A one-dimensional cluster A₂BC with contact forces

The real line holds two bosons A of mass 3, one particle B of mass 1 and one particle C of mass 5. H = Σpᵢ²/2mᵢ + Σgᵢⱼδ(xᵢ − xⱼ) over six pairs (ħ = 1), where g(AA) = −1, g(AB) = −1, g(AC) = −1 and g(BC) = −2. Is A₂BC stable, and where is the bottom E of its spectrum?

Decimal bounds, including those on the margin of stability, are rounded outwards (lower ones down, upper ones up). Percentages come from the printed bounds.

A pair of reduced mass μ has the cusp exp(−κ|x|), with κ = −μg: κ(AA) = 1 × 3/2 = 3/2, κ(AB) = 1 × 3/4 = 3/4, κ(AC) = 1 × 15/8 = 15/8 and κ(BC) = 2 × 5/6 = 5/3. So A₂ is bound at −½ × 3/2 × 1 = −3/4, AB is bound at −½ × 3/4 × 1 = −3/8, AC is bound at −½ × 15/8 × 1 = −15/16 and BC is bound at −½ × 5/3 × 2 = −5/3.

Hall–Post: the internal kinetic energy is the sum of the pairs' relative ones with weights (mᵢ + mⱼ)/12, and each weight divides that pair's energy. That gives E ≥ −(3/4)/(1/2) − 2 × (3/8)/(1/3) − 2 × (15/16)/(2/3) − (5/3)/(1/2) = −475/48 ≥ −9.8959.

Barta: E is at least the least Hψ/ψ of any positive ψ. The product ψ of the six cusps cancels every δ, and decays in each gap at the rate a = Σκ of the pairs spanning it. With vᵢ = −∂ᵢ ln ψ/mᵢ, the six orderings up to reflection have
ordering | a | v | Hψ/ψ = −Σ½mv² | probability, rounded to sum to 1
AABC | 33/8, 21/4, 65/12 | −11/8, −3/8, −1/6, 13/12 | −363/128 − 27/128 − 1/72 − 845/288 = −1151/192 | 0.1327
AACB | 33/8, 21/4, 19/6 | −11/8, −3/8, 5/12, 19/6 | −363/128 − 27/128 − 125/288 − 361/72 = −1631/192 | 0.2269
ABAC | 33/8, 139/24, 65/12 | −11/8, −5/3, 1/8, 13/12 | −363/128 − 25/18 − 3/128 − 845/288 = −1379/192 | 0.1202
ABCA | 33/8, 139/24, 33/8 | −11/8, −5/3, 1/3, 11/8 | −363/128 − 25/18 − 5/18 − 363/128 = −1409/192 | 0.1579
ACAB | 33/8, 139/24, 19/6 | −11/8, −1/3, 7/8, 19/6 | −363/128 − 5/18 − 147/128 − 361/72 = −1781/192 | 0.2057
BAAC | 19/6, 139/24, 65/12 | −19/6, −7/8, 1/8, 13/12 | −361/72 − 147/128 − 3/128 − 845/288 = −1751/192 | 0.1566
The least value, in ACAB, proves E ≥ −1781/192 ≥ −9.2761. The probabilities go as 1/Πa, and averaging with their unrounded values gives E ≤ −8.0813.

The v need not be a gradient. Squaring ∂ᵢ + mᵢvᵢ proves E ≥ −max Σ½mv² whenever the separation speeds of two neighbours, before and after their exchange, add up to at least −2g: 2 for AA, 2 for AB, 2 for AC and 4 for BC. The optimum rounds to this, with v reversed and negated in mirror images.
ordering | v | Σ½mv²
AABC | −1.53, −0.53, −0.22, 1.29 | 8.11715
AACB | −1.4, −0.4, 0.48, 2.97 | 8.16645
ABAC | −1.56, −1.53, 0.16, 1.15 | 8.1655
ABCA | −1.53, −1.6, 0.4, 1.41 | 8.1735
ACAB | −1.33, −0.29, 0.83, 2.9 | 8.10195
BAAC | −2.87, −0.9, 0.1, 1.06 | 8.15745
In AACB, for instance, AA has 2 × 1 = 2, AC has 0.88 + 1.12 = 2 with ACAB and CB has 2.49 + 1.51 = 4 with AABC. Hence E ≥ −8.1735.

For an upper bound, let the rate in a gap depend freely on the two groups that it separates: a = 4.2 for A–ABC, 3 for B–A₂C, 5.6 for C–A₂B, 5.5 for A₂–BC and 5.8 for AB–AC.
ordering | probability, rounded to sum to 1 | v | Σ½mv² | contacts Σga
AABC | 0.1223 | −1.4, −13/30, −0.1, 1.12 | 6.363 | −4.2 − 5.5 − 11.2 = −20.9
AACB | 0.2283 | −1.4, −13/30, 0.5, 3 | 8.347 | −4.2 − 5.5 − 6 = −15.7
ABAC | 0.1160 | −1.4, −1.6, 1/15, 1.12 | 7.363 | −4.2 − 5.8 − 5.6 = −15.6
ABCA | 0.1546 | −1.4, −1.6, 0.32, 1.4 | 7.416 | −4.2 − 11.6 − 4.2 = −20
ACAB | 0.2165 | −1.4, −0.32, 14/15, 3 | 9.003 | −4.2 − 5.8 − 3 = −13
BAAC | 0.1623 | −3, −14/15, 1/15, 1.12 | 8.949 | −3 − 5.8 − 5.6 = −14.4
The unrounded entries give E ≤ −8.1078, and sums of 3, 8 and 24 such functions, with identical particles told apart and then symmetrized, give −8.1130, −8.1192 and −8.1206 (1.1 s).

Against E ≤ −8.1206, relative gaps are 22% for Hall–Post, 14% for Barta and 0.31% for the unrounded v, whose bound is −8.1456 (20 ms). Uncertified, the optimum's multipliers (and the trial state) give probability 0.233 (0.230) to AACB, 0.231 (0.221) to ACAB and 0.175 (0.168) to BAAC, the trial state's three likeliest orderings, while ⟨δ⟩ is 2.44 (2.45) for AA, 1.84 (1.81) for AB, 2.79 (2.82) for AC and 2.29 (2.26) for BC.

The same bound on the fragments gives thresholds of at least −3.8509 for A + ABC, at least −3.4995 for B + A₂C, −29/12 for A₂ + BC, at least −1.9728 for C + A₂B and −21/16 for AB + AC. So A₂BC is stable, by at least 4.2697, or about 53% of |E|.